An off-centre donor in a parabolic well and a perpendicular magnetic field

The confinement has ω_z = 2, and B = 3 lies along z. In effective atomic units and without spin, H = ½(p + A)² + 2(z − 2)² − 1/r, with A = (−1.5y, 1.5x, 0). Enclose E, the lowest level with L_z = m = 0, in the 3D continuum.

Bounds, including intermediate ones, are rounded outwards (lower ones down, upper ones up), and each ε up to which W ≥ 0 is proved is rounded down. Gaps and percentages come from the printed numbers.

In this sector H = H₀ − 1/r with H₀ = ½p² + 1.125ρ² + 2z² − 8z + 8, where ρ² = x² + y². Its transverse frequency is 1.5. Its spectrum in the sector starts at E₀ = 1.5 + 0.5·2 = 2.5.

Dropping the harmonic terms leaves the Coulomb level n = 1, so E ≥ −1/2. By the diamagnetic inequality, 0.235(p + A)² − 1/r ≥ −0.5/0.47. The rest of H is at least 1.5230, so E ≥ 0.4591. Giving 0.26p² to the attraction puts its level n = 1 at −0.5/0.52. Then H₀ − 0.26p² starts at 2.5·√0.48 ≥ 1.7320. Together, E ≥ 0.7704. From above, the trial function e^(−λr) with nℓ = 1s has ⟨H⟩ = 0.5λ² − λ + 8 + 4.25/λ², and λ = 2 gives E ≤ 9.0625.

To prove E ≥ ε, show that H − ε has no negative eigenvalue. For a share t of the kinetic energy, write H − ε = [t(p² + λ²)/2 − 1/r] + W. The bracket is diagonal in the Sturmians, which are Coulomb functions with the common exponent λ and ⟨1/r⟩ = 1. Its entries are tλn − 1, with n = radial nodes + ℓ + 1, so only the first few are negative. If W ≥ 0, then W ≥ WP(PWP)⁻¹PW for any projector P (Aronszajn), and with P on a few Sturmians that leaves a finite matrix. For one function φ, with w = ⟨s, Wφ⟩ on each Sturmian s, the determinant changes sign, so that one negative eigenvalue is lifted, if ⟨φ, Wφ⟩ + Σw²/(tλn − 1) < 0. Sturmians left out of a table have w = 0.

Take t = 0.19, λ = 3 and ε = 1.39. Then H₀ − 0.095p² starts at 2.5·√0.81 ≥ 2.2500. That is at least ε + tλ²/2 = 2.245, so W ≥ 0. For the single Sturmian φ with nℓ = 1s,
  Wφ = [2.43/r + 2.11 + 1.125ρ² + 2z² − 8z]φ.
The table has each operator's element between s and φ at λ = 1. By scaling, w is their sum with the weights 2.11/3 ≈ 0.70333, 1.125/3³ ≈ 0.041667, 2/3³ ≈ 0.074074 and −8/3² ≈ −0.88889, plus 2.43 for s = φ.
s (nℓ) | overlap | ρ² | z² | z | w | tλn − 1 | w²/(tλn − 1)
1s | 1 | 2 | 1 | 0 | 3.291 | −0.43 | −25.19
2s | −√2/2 | −3√2 | −3√2/2 | 0 | −0.8312 | 0.14 | 4.935
2p | 0 | 0 | 0 | √2 | −1.257 | 0.14 | 11.29
3s | 0 | 2√3 | √3 | 0 | 0.2726 | 0.71 | 0.1047
3p | 0 | 0 | 0 | −√2/2 | 0.6285 | 0.71 | 0.5564
3d | 0 | −√6 | √6 | 0 | 0.07938 | 0.71 | 0.0089
4s | 0 | −1 | −1/2 | 0 | −0.07870 | 1.28 | 0.0048
4d | 0 | 1 | −1 | 0 | −0.03241 | 1.28 | 8.2e-4
The last column and ⟨φ, Wφ⟩ = 3.291 add up to −5.0 < 0. That lifts the bracket's only negative entry, so E ≥ 1.39.

Now P takes all Sturmians with n ≤ N. The upper bound is Rayleigh–Ritz's in the same shells, with its own λ, and both are checked in interval arithmetic.
N | functions | λ | t | lower | upper | gap/binding | seconds, given λ
1 | 1 | 2.8 | 0.21 | 1.39 | 9.1 | 15 | 0.01
2 | 3 | 2.6 | 0.15 | 1.79 | 5.3 | 7.0 | 0.01
3 | 6 | 2.7 | 0.115 | 1.93 | 3.4 | 2.9 | 0.01
5 | 15 | 2.7 | 0.1033 | 1.988 | 2.26 | 0.55 | 0.02
7 | 28 | 3 | 0.0867 | 1.9990 | 2.044 | 0.090 | 0.02
10 | 55 | 4 | 0.05385 | 2.00095 | 2.0041 | 0.0063 | 0.04
14 | 105 | 4 | 0.05384 | 2.0010488 | 2.001095 | 9.3e-5 | 0.1
20 | 210 | 8 | 0.015 | 2.001041 | 2.0010586 | 3.5e-5 | 0.3
28 | 406 | 8 | 0.015 | 2.00105851661 | 2.00105851675 | 2.8e-10 | 0.3
λ and t are only roughly tuned in each row, so a row can do worse than an earlier bound. The binding energy obeys 0.49894148325 ≤ E₀ − E ≤ 0.49894148339, and relative gaps use its lower end. The earlier lower bounds fall short of the best upper one by 501% (free atom), 309% (diamagnetic inequality), 247% (shared kinetic energy) and 122% (one-function projection). For a host like GaAs (mass 0.067, permittivity 12.5) the energy unit is 11.7 meV, so this level lies about 5.84 meV below E₀ at 20.3 T.

Keeping only the lowest angular momenta, at N = 20 and the same λ, with t searched afresh:
max ℓ | its weight in ψ at N = 28 (uncertified) | lower | upper
0 | 0.1604 | 0.4 | 8.9
1 | 0.3363 | 1.10 | 5.0
2 | 0.2829 | 1.43 | 3.1
3 | 0.1485 | 1.63 | 2.38
4 | 0.0542 | 1.80 | 2.12

At N = 20 and λ = 8, a small t leaves more Sturmians with tλn < 1, and a large t makes W ≥ 0 fail sooner:
t | 1/(tλ) | W ≥ 0 is proved up to ε = | lower
0.002 | 62.5 | 2.4334 | none found
0.004 | 31.3 | 2.3669 | none found
0.008 | 15.6 | 2.2339 | 2.000962
0.015 | 8.33 | 2.0011 | 2.001041
0.029 | 4.31 | 1.5354 | 1.535

The best Ritz function's moments (uncertified), with the first trial's in brackets, are ⟨1/r⟩ ≈ 0.509 (2.00), ⟨ρ²⟩ ≈ 0.649 (0.500), ⟨z²⟩ ≈ 4.01 (0.250) and ⟨z⟩ ≈ 1.94 (0).

Other levels, bounded the same way:
sector | level | lower | upper | level − E ≥ | ≤
m = −1 | 1 | 2.04160 | 2.04161 | 0.04054 | 0.04056
m = −2 | 1 | 2.07253 | 2.07254 | 0.07147 | 0.07149
m = −3 | 1 | 2.09751 | 2.09752 | 0.09645 | 0.09647

Varying B:
B | E₀ | binding at least | at most
1.05 | 1.525 | 0.44734 | 0.44735
2.1 | 2.05 | 0.48355 | 0.48360
3 | 2.5 | 0.49894 | 0.49895
4.2 | 3.1 | 0.51124 | 0.51125